Bottom of the lowest band, from local energies, in a face-centred cubic lattice with space group Fd3̄

A particle in the infinite continuum has H = −∇² + V, where

V = −8 C₁
C₁ = cos(5x + 3y + z) + cos(5x + 3y − z) − cos(5x − 3y + z) + cos(5x − 3y − z) + cyclic

Lengths are in units of a/2π and energies of (2πħ/a)²/2m, for a cube of side a. Reciprocal vectors G = (h, j, l) have integer entries that are all even or all odd, and |G|² = h² + j² + l². Bound the least energy E₀, which is measured from V's mean. “+ cyclic” adds the two images, under x → y → z → x, of all the terms before it in its sum.

Bounds are rounded outwards (lower ones down, upper ones up). Percentages come from the printed numbers.

Term by term V ≥ −(8×12) = −96, and subdividing the cell proves V ≥ v = −67.9. To improve on E₀ ≥ −67.9, write H = (∇ + ∇S)†·(∇ + ∇S) + ε, with S real and periodic. Here ε = V + ∇²S − |∇S|² is the local energy of exp(−S). The first term is nonnegative and annihilates exp(−S), so min ε ≤ E₀ ≤ max ε (Barta).

Build S from C₁. Each symmetrized wave C below has −∇²C = tC, so its coefficient in ∇Cᵢ·∇Cⱼ is that in CᵢCⱼ times (tᵢ + tⱼ − t)/2.

wave | t | size at most
C₁ | 35 | 12
C₂ = cos 4x sin 2y sin 2z + cyclic | 24 | 3
C₃ = sin 4x sin 4y cos 2z + cyclic | 36 | 3
C₄ = cos(6x + 2y) − cos(6x − 2y) + cyclic | 40 | 6
C₅ = cos 6x cos 2y cos 2z + cyclic | 44 | 3
C₆ = sin 6x sin 2y cos 4z + cyclic | 56 | 3
C₇ = sin 8x cos 2y sin 4z + cyclic | 84 | 3
C₈ = cos 8x cos 4y cos 4z + cyclic | 96 | 3
C₉ = cos(10x + 2z) − cos(10x − 2z) + cyclic | 104 | 6
C₁₀ = cos 8x sin 2y sin 6z + cyclic | 104 | 3
C₁₁ = sin 8x sin 4y cos 6z + cyclic | 116 | 3
C₁₂ = cos(10x + 6y) − cos(10x − 6y) + cyclic | 136 | 6
C₁₃ = cos 10x cos 6y cos 2z + cyclic | 140 | 3

C₁² = 6 − 4 C₂ + 4 C₃ + C₄ + 4 C₅ + 4 C₆ − 4 C₇ + 4 C₈ − C₉ − 4 C₁₀ − 4 C₁₁ + C₁₂ + 2 C₁₃, so |∇C₁|² = 210 − 92 C₂ + 68 C₃ + 15 C₄ + 52 C₅ + 28 C₆ + 28 C₇ − 52 C₈ + 17 C₉ + 68 C₁₀ + 92 C₁₁ − 33 C₁₂ − 70 C₁₃

For S = s₁C₁, ε has mean −210 s₁², and its terms include C₁ times −8 − 35 s₁.

The coefficient −8/35 would make ∇²S cancel V. Tuned for a term-by-term estimate, S = −0.093 C₁ gives
ε = −1.81629 − 4.745 C₁ + 0.795708 C₂ − 0.588132 C₃ − 0.129735 C₄ − 0.449748 C₅ − 0.242172 C₆ − 0.242172 C₇ + 0.449748 C₈ − 0.147033 C₉ − 0.588132 C₁₀ − 0.795708 C₁₁ + 0.285417 C₁₂ + 0.60543 C₁₃.
The waves add up to at most 74.59 in size, so E₀ ≥ −76.5, which is no better than v.

Tuned for the true minimum, S = −0.15 C₁ gives
ε = −4.725 − 2.75 C₁ + 2.07 C₂ − 1.53 C₃ − 0.3375 C₄ − 1.17 C₅ − 0.63 C₆ − 0.63 C₇ + 1.17 C₈ − 0.3825 C₉ − 1.53 C₁₀ − 2.07 C₁₁ + 0.7425 C₁₂ + 1.575 C₁₃.
Subdivision proves −27.1 ≤ ε ≤ 24 everywhere.

Since min ε is concave in S, it can be maximized numerically, and then proved by subdivision. The listed waves join S in order of their terms' sizes in the last ε above. The shortfall is measured from the upper end of −15.93 ≤ E₀ ≤ −15.92, which Ritz's method and a Schur complement give in 445 fully symmetric functions (the ground state is positive, so it has that symmetry).

waves in S | rounded coefficient of C₁ | E₀ ≥ | relative shortfall | time
C₁ | −0.15 | −27.1 | 70% | 1.2 s
+ C₂, C₁₁ | −0.14 | −22.8 | 43% | 1.6 s
+ C₃, C₁₀, C₁₃ | −0.19 | −21.4 | 34% | 2.3 s

Add one wave to C₁ and optimize again, for six of the twelve others, leaving out four that converge poorly. C₂ with a rounded coefficient of 0.18 gives E₀ ≥ −24.6 (removing 22% of the shortfall) and C₁₀ with −0.025 gives −26.7 (3.6%).

Second-order perturbation theory gives −8²×6/35 ≈ −10.97, which is provably too high, by about 31% of |E₀|.